The fifth electron miniband of a GaAs/AlGaAs superlattice with eight layers in 36.5 nm

At zero in-plane momentum, an electron's envelope u(z) has H = −(d/dz) p (d/dz) + V, with p = (38.1/m) meV nm² for a relative mass m. These model layers repeat without end:

layer | material | d (nm) | V (meV) | m
1 | Al0.4Ga0.6As | 2.5 | 330 | 0.1
2 | GaAs | 6 | 0 | 0.067
3 | Al0.4Ga0.6As | 2.5 | 330 | 0.1
4 | GaAs | 7 | 0 | 0.067
5 | Al0.4Ga0.6As | 1 | 330 | 0.1
6 | GaAs | 7 | 0 | 0.067
7 | Al0.4Ga0.6As | 2.5 | 330 | 0.1
8 | GaAs | 8 | 0 | 0.067

Enclose miniband 5 for all Bloch vectors, in meV.

All bounds are rounded outwards (lower ones down, upper ones up). Widths, gaps and percentages come from the printed bounds.

A free (Neumann) cut lets u jump, so it can only lower the levels. A hard (Dirichlet) one forces u = 0, and can only raise them. Neither leaves any dependence on the Bloch vector. Cutting all eight interfaces leaves boxes with levels V + p(jπ/d)², from j = 0 if free and j = 1 if hard. Here p ≈ 381.00, 568.657, 381.00, 568.657, 381.00, 568.657, 381.00, 568.657 and pπ²/d² ≈ 601.65, 155.90, 601.65, 114.54, 3760.3, 114.54, 601.65, 87.694. Rounded outwards, the free levels start 0, 0, 0, 0, 87, 114 and the hard ones 88, 115, 115, 156, 351, 459.

Cutting through the middles of layers 1, 3, 5 and 7 leaves four wells.

between layers | lowest free levels ≥ | lowest hard levels ≤
1 and 3 | 57.2, 224.3 | 75.9, 309.4
3 and 5 | 38.2, 172.8 | 69.4, 280.6
5 and 7 | 38.2, 172.8 | 69.4, 280.6
7 and 1 | 39.6, 157.2, 342.6 | 49.9, 201.7, 459.3

Sorted, these put miniband 5 in [157.2, 201.7] and miniband 6 above 172.8, which doesn't separate them.

Each level is certified by a count. A layer's solution with end values u and w gives ⟨H − E⟩ = a(u² + w²) − 2buw, where q = √(|E − V|/p), a = pq cot qd and b = pq/sin qd (hyperbolic if E < V). Adding these forms gives an exact Schur complement, a cyclic matrix in which neighbouring interfaces couple by −b (the last by +b if u is antiperiodic). So the levels below E number Σ ⌊qd/π⌋, over layers with E > V, plus that matrix's negative pivots (Wittrick–Williams).

By Floquet theory the bottom of miniband 5 is the fifth periodic level. At E = 169.7, with p and q unrounded in the later columns:

layer | E − V | q | qd | a | b
1 | −160.3 | 0.6486 | 1.622 | 267.21 | 101.62
2 | 169.7 | 0.5463 | 3.278 | 2268.52 | −2289.69
3 | −160.3 | 0.6486 | 1.622 | 267.21 | 101.62
4 | 169.7 | 0.5463 | 3.824 | 382.29 | −492.59
5 | −160.3 | 0.6486 | 0.649 | 432.99 | 355.54
6 | 169.7 | 0.5463 | 3.824 | 382.29 | −492.59
7 | −160.3 | 0.6486 | 1.622 | 267.21 | 101.62
8 | 169.7 | 0.5463 | 4.370 | 110.64 | −329.76

From the interface before layer 1, the diagonal is 377.85, 2535.73, 2535.73, 649.50, 815.28, 815.28, 649.50, 377.85 and the corner entry 329.76. These rounded entries have pivots 378, 2508, 446, 626, 428, 520, 183, 0.96, of the same signs as the exact ones, so the count is 4 + 0 = 4 and the bottom is above 169.7.

The top of miniband 5 is the fifth antiperiodic level. At E = 172.2:

layer | E − V | q | qd | a | b
1 | −157.8 | 0.6436 | 1.609 | 265.653 | 102.224
2 | 172.2 | 0.5503 | 3.302 | 1937.267 | −1962.378
3 | −157.8 | 0.6436 | 1.609 | 265.653 | 102.224
4 | 172.2 | 0.5503 | 3.852 | 363.746 | −479.827
5 | −157.8 | 0.6436 | 0.644 | 432.203 | 355.918
6 | 172.2 | 0.5503 | 3.852 | 363.746 | −479.827
7 | −157.8 | 0.6436 | 1.609 | 265.653 | 102.224
8 | 172.2 | 0.5503 | 4.402 | 100.263 | −328.596

From the interface before layer 1, the diagonal is 365.916, 2202.920, 2202.920, 629.399, 795.949, 795.949, 629.399, 365.916 and the corner entry −328.596. These rounded entries have pivots 366, 2174, 432, 605, 416, 491, 161, −0.078, of the same signs as the exact ones, so the count is 4 + 1 = 5 and the top is below 172.2.

Bisecting on the same count gives the levels for each choice of cut:

cut at | bottom ≥ | top ≤ | excess over the last row's width | time
every interface | 87 | 351 | 1.1×10⁴% | –
every barrier | 157.2 | 201.7 | 1731% | 0.9 s
middle of layer 1 only | 163.6 | 177.7 | 480% | 0.1 s on average
middle of layer 2 only | 70 | 188 | 4756% | –
middle of layer 3 only | 169.27 | 172.31 | 25% | –
middle of layer 4 only | 70 | 184 | 4591% | –
middle of layer 5 only | 168.44 | 174.93 | 167% | –
middle of layer 6 only | 72 | 175 | 4139% | –
middle of layer 7 only | 165.8 | 185.7 | 719% | –
middle of layer 8 only | 69 | 175 | 4262% | –
no cut | 169.77 | 172.20 | – | 0.1 s

The free cut in layer 1 loses about 6.2 at the bottom. Adding γu² just after it and subtracting γu² just before it changes nothing in the uncut crystal, but makes the bound 167.86 at γ = −97, 169.76 at γ = −190 and 98.39 at γ = −390 meV nm. These γ are chosen from the uncut crystal's edge state, as about half, once and twice its p(du/dz)/u ≈ −194 there.

With no cut, the bottom is also at most 169.78 and the top at least 172.19, so the width lies in [2.41, 2.43]. Miniband 4 ends in [69.53, 69.54], so the gap below lies in [100.23, 100.25]. Miniband 6 starts in [187.28, 187.29], so the gap above lies in [15.08, 15.10].